Hydrogen in a hard sphere with a trigonal field, an electric field and a magnetic field

In atomic units and without spin, H = ½(p + A)² − 1/r + 0.001(x³ − 3xy²) + 0.02z, with A = 0.05(−y, x, 0), in the continuum ball r < 6, with ψ = 0 at its wall. Enclose E, the lowest level with L_z ≡ 1 mod 3. Levels are counted within that sector.

Bounds are rounded outwards (lower ones and floors down, upper ones up). Gaps come from the printed numbers.

Split off U = 0.001(x³ − 3xy²) + 0.02z + 0.00125(x² + y²), which is at least −0.216 − 0.12 = −0.336 in the ball. The rest, including 0.05L_z, separates, and local energies bound its first levels:
level | orbital (m) | at least | with U = −0.336
1 | 2p (1) | −0.0056 | −0.3416
2 | 3d (−2) | 0.0803 | −0.2557
3 | 3d (1) | 0.2303 | −0.1057
4 | 4f (−2) | 0.3215 | −0.0145
5 | 4f (1) | 0.4715 | 0.1355

Try f = r(6 − r)Y(1, 1), where Y(ℓ, m) are normalized spherical harmonics with Condon–Shortley signs.
  (x³ − 3xy²)Y(1, 1) = r³[−(6√5/35)Y(2, −2) − (4√105/105)Y(4, 4) + (2√15/105)Y(4, −2)], and ⟨r³⟩ = 63.
  zY(1, 1) = r[(√5/5)Y(2, 1)], and ⟨r⟩ = 15/4.
  (x² + y²)Y(1, 1) = r²[(4/5)Y(1, 1) − (2√14/35)Y(3, 1)], and ⟨r²⟩ = 15.
With ⟨½p²⟩ = 7/24 and ⟨1/r⟩ = 7/24, E ≤ 7/24 − 7/24 + 0.05 + 0.015 ≤ 0.0650, and the variance is 0.04872. Temple's bound E ≥ ⟨H⟩ − variance/(ρ − ⟨H⟩) needs a floor ρ under level 2 but above ⟨H⟩, and −0.2557 is too low.

To raise it, replace U by sU − 0.336(1 − s), so that every level rises with s. A floor ρ for one level then stays valid at larger s. There, each negative root of (H − ρ)v = μ(H − ρ)²v in a basis gives a floor ρ + 1/μ for one of the levels below (Lehmann). With 410 polynomials, and each s chosen beforehand from their Ritz values:
s | floor used | new floors, from level 1 | seconds, given the matrices
0.4 | 0.1355 for level 5 | −0.2042, −0.1155, 0.0318, 0.1253 | 0.06
0.65 | 0.1253 for level 4 | −0.1196, −0.0283, 0.1167 | 0.05
1 | 0.1167 for level 3 | −0.0026, 0.0931 | 0.06
With ρ = 0.0931 as the floor for level 2, the single function f gives E ≥ 0.06500 − 0.04872/0.0281 ≥ −1.7. Four orthogonal functions, each normalized, do better:
function | row of H | row of H² | coefficient
r(6 − r)Y(1, 1) | 0.0650, 0.1791, 0.0346, −0.0272 | 0.052945, 0.197463, 0.015918, −0.013405 | 15
r(6 − r)(r − 15/4)Y(1, 1) | 0.1791, 0.5976, 0.0161, −0.0211 | 0.197463, 0.867793, 0.029145, −0.033348 | −3
r²(6 − r)Y(2, 1) | 0.0346, 0.0161, 0.3131, 0 | 0.015918, 0.029145, 0.225704, −0.001450 | −1
r²(6 − r)Y(2, −2) | −0.0272, −0.0211, 0, 0.1696 | −0.013405, −0.033348, −0.001450, 0.157389 | 1
That mixture has ⟨H⟩ ≈ 2.7363/236 ≈ 0.0116, ⟨H²⟩ ≈ 1.832353/236 ≈ 0.007764 and variance 0.00763, so −0.083 ≤ E ≤ 0.012.

Lehmann's lower bound is Temple's for the best mixture. Here it and Ritz's upper bound use polynomials in r, x, y and z that vanish at the wall, and Δ ≈ 0.0957 is the distance to level 2.
degree | functions | Lehmann from 0.0931 | Ritz | gap/Δ | seconds, given the matrices
2 | 1 | −1.7 | 0.1 | 19 | 0.004
3 | 4 | −0.074 | 0.006 | 0.84 | 0.004
4 | 9 | −0.013 | −0.001 | 0.13 | 0.004
5 | 17 | −0.0049 | −0.0023 | 0.027 | 0.004
6 | 29 | −0.00266 | −0.00252 | 0.0015 | 0.005
8 | 66 | −0.0025420 | −0.0025360 | 6.3e-5 | 0.007
10 | 126 | −0.002536343 | −0.002536271 | 7.5e-7 | 0.01
The first floor, −0.2557, is below E itself.

The best function has ⟨x³ − 3xy²⟩ ≈ −7.59 (f has 0), ⟨z⟩ ≈ −0.355 (f has 0) and ⟨x² + y²⟩ ≈ 8.53 (f has 12.0), and its largest weights are 0.9505 on Y(1, 1), 0.0340 on Y(2, −2), 0.0143 on Y(2, 1), 4.5e-4 on Y(4, 4) and 4.5e-4 on Y(3, −2) (uncertified).

Scaling the applied fields:
factor | steps in s | level 2's floor before | after | lower | upper
0.1 | 1 | 0.1367 | 0.1704 | −0.050507 | −0.050506
0.3 | 1 | 0.0495 | 0.1513 | −0.040135 | −0.040134
0.7 | 3 | −0.1249 | 0.1161 | −0.018595 | −0.018594
1 | 3 | −0.2557 | 0.0931 | −0.002537 | −0.002536
1.3 | 5 | −0.3865 | 0.0754 | 0.011059 | 0.011060